The π population of C3 in maleic anhydride from density matrices under an energy cap

Maleic anhydride, C₄H₂O₃, is the planar ring O–C(O)–CH–CH–C(O), numbered 1 to 5 in that order, with O6 on C2 and O7 on C5. The ring atoms lie on a circle in the yz plane, with z pointing from its centre to O1 and numbers increasing from +z towards +y, and outside bonds are radial. Its bonds, and their symmetric copies, are O1–C2 = 1.38, C2–C3 = 1.49, C3–C4 = 1.35, C2–O6 = 1.19 and C–H = 1.09 Å. Ĥ is the Coulomb Hamiltonian of 8 π electrons (42 more are frozen) in 7 orbitals: π₁² π₂² π₃² π₄² of Hartree–Fock (RHF) in cc-pVDZ, and the 3 virtual π combinations closest to the STO-3G space. Its rounded integrals define a finite-basis problem, not the continuum one. Energies are in mEh, with totals counted from E(RHF) = −377.255 Eh. The Fock levels are π₁ −701 (45% on O1), π₂ −579 (31% each on O6 and O7), π₃ −506 (44% on O1), π₄ −438 (39% each on C3 and C4), π₅ 97 (22% each on C3 and C4), π₆ 280 (30% each on C2 and C5) and π₇ 330 (27% each on C3 and C4). Percentages are uncertified weights of orbitals on atoms and, below, of vectors in excitations i → a of the RHF determinant (only the largest are listed).

ψ is the lowest of 254 ¹A₁ states (in C₂v), and A is the π population of C3, the number of electrons in its atomic orbital, averaged over its C₂v images. Operators are projected on these states. Atomic orbitals are the valence STO-3G functions, projected on the active orbitals and Löwdin-orthogonalized. Enclose ⟨A⟩ in ψ by semidefinite programs over the 353 elements of the one- and two-electron density matrices, given the electron number N, the spin S and an upper bound U on the energy. Bounds are rounded outwards. Widths are taken from the printed bounds; other table entries, intermediate steps and diagnostics use unrounded values.

The one-electron matrix of A has the rounded eigenvalues 0 (×5), 0.5 (×2). Filling the unrounded ones from either end with 4 pairs gives A₋ = 0 ≤ A ≤ A₊ = 2. Shell by shell, RHF gives 2×0.0319 (π₁) + 2×0.0061 (π₂) + 2×0.0505 (π₃) + 2×0.3888 (π₄) ≈ 0.955. Every state has ⟨O†O⟩ ≥ 0 for O ~ aa (D), a†a† (Q) and a†a (G), and ⟨O†O + OO†⟩ ≥ 0 for aaa (T1) and a†aa (T2). For O ~ a†a that keep its spin and spatial symmetry, the eigenstate ψ also obeys 9 Brillouin equations ⟨[Ĥ, O]⟩ = 0 (B) and, being the lowest, stability, ⟨[O†, [Ĥ, O]]⟩ ≥ 0 (St). So ⟨A⟩ lies between the extremes of A over all density matrices that pass these tests and have ⟨Ĥ⟩ ≤ U; no gap is needed. With U = −77.66, from full CI, verified dual solutions give these intervals, whose widths are in units of 0.00927, the distance from RHF's 0.95467 to the uncertified true 0.96394:
conditions | largest block | seconds | energy ≥ | ⟨A⟩ | width
D and occupations ≤ 2 | 16 | 0.27 | −2469 | [A₋, A₊] | 220
DQ | 16 | 0.37 | −192 | [0.80, 1.30] | 54
DQG | 25 | 0.77 | −83.0 | [0.926, 0.997] | 7.7
DQG + B | 25 | 0.74 | −83.0 | [0.951, 0.976] | 2.7
DQG + T1 + T2 | 172 | 22 | −77.746 | [0.9596, 0.9681] | 0.92
DQG + T1 + T2 + B | 172 | 21 | −77.746 | [0.9630, 0.9648] | 0.19

B removes 65% of the DQG width. It cannot raise the energy bound, since the relaxed set is closed under orbital rotations. T1 and T2 take the distance from that bound to U from 5.34 to 0.086, for which a square-root law predicts a width of 0.071×√(0.086/5.34) ≈ 0.0090; it is 0.0085. Keeping occupations between 0 and 2, DQG + B gives [0.930, 0.979] without D, [0.913, 0.997] without Q and [0.86, 1.28] without G.

On states of this N and S, with the squares O†O sorted by O's spin, the DQG certificates read, with rounded multipliers, A − 0.926 ⪰ 0.00382(U − Ĥ) + squares, whose mean in ψ includes 44% from singlet G, 28% from triplet G and 11% from singlet Q; and 0.997 − A ⪰ 0.00311(U − Ĥ) + squares, whose mean in ψ includes 52% from singlet G, 17% from triplet G and 13% from singlet Q. DQG's extreme one-electron density matrices (uncertified) differ most in:
element | of A | at the minimum | in ψ | at the maximum
π₄–π₆ | 0.106 | −0.091 | 0.040 | 0.108
π₂–π₅ | 0.037 | 0.040 | 0.044 | 0.117
π₂–π₇ | 0.041 | −0.043 | −0.025 | 0.031
π₃–π₆ | 0.038 | −0.044 | −0.017 | 0.028
The minimum has |⟨[Ĥ, O]⟩| = 130 for the rotation of π₄ into π₆, and a violated doublet T2 condition, led by a†(π₆) a(π₆) a(π₅). The maximum has |⟨[Ĥ, O]⟩| = 100 for the rotation of π₄ into π₆, and a violated doublet T2 condition, led by a†(π₆) a(π₇) a(π₂).

Looser caps give these intervals, beside the extremes over genuine states under the same cap:
cap U | all ¹A₁ states (uncertified) | DQG | DQG + B | DQG + B + St
none | – | [A₋, A₊] | [0.06, 2.00] | [0.40, 1.60]
0 (RHF) | [0.79, 1.10] | [0.77, 1.12] | [0.86, 1.05] | [0.86, 1.05]
−73.5 (CISD) | [0.932, 0.992] | [0.912, 1.009] | [0.946, 0.981] | [0.946, 0.981]
−77.66 (full CI) | [0.9632, 0.9647] | [0.926, 0.997] | [0.951, 0.976] | [0.951, 0.976]

Under the RHF and CISD caps, DQG + B gives a narrower interval than perfect knowledge of which density matrices belong to states would. With no cap, B and St leave 60% of DQG's interval, and B alone 97%. The RHF value, 0.95467, is first excluded by DQG + T1 + T2, and DQG + T1 + T2 + B proves that correlation in this space raises ⟨A⟩ by 0.0083 to 0.0102.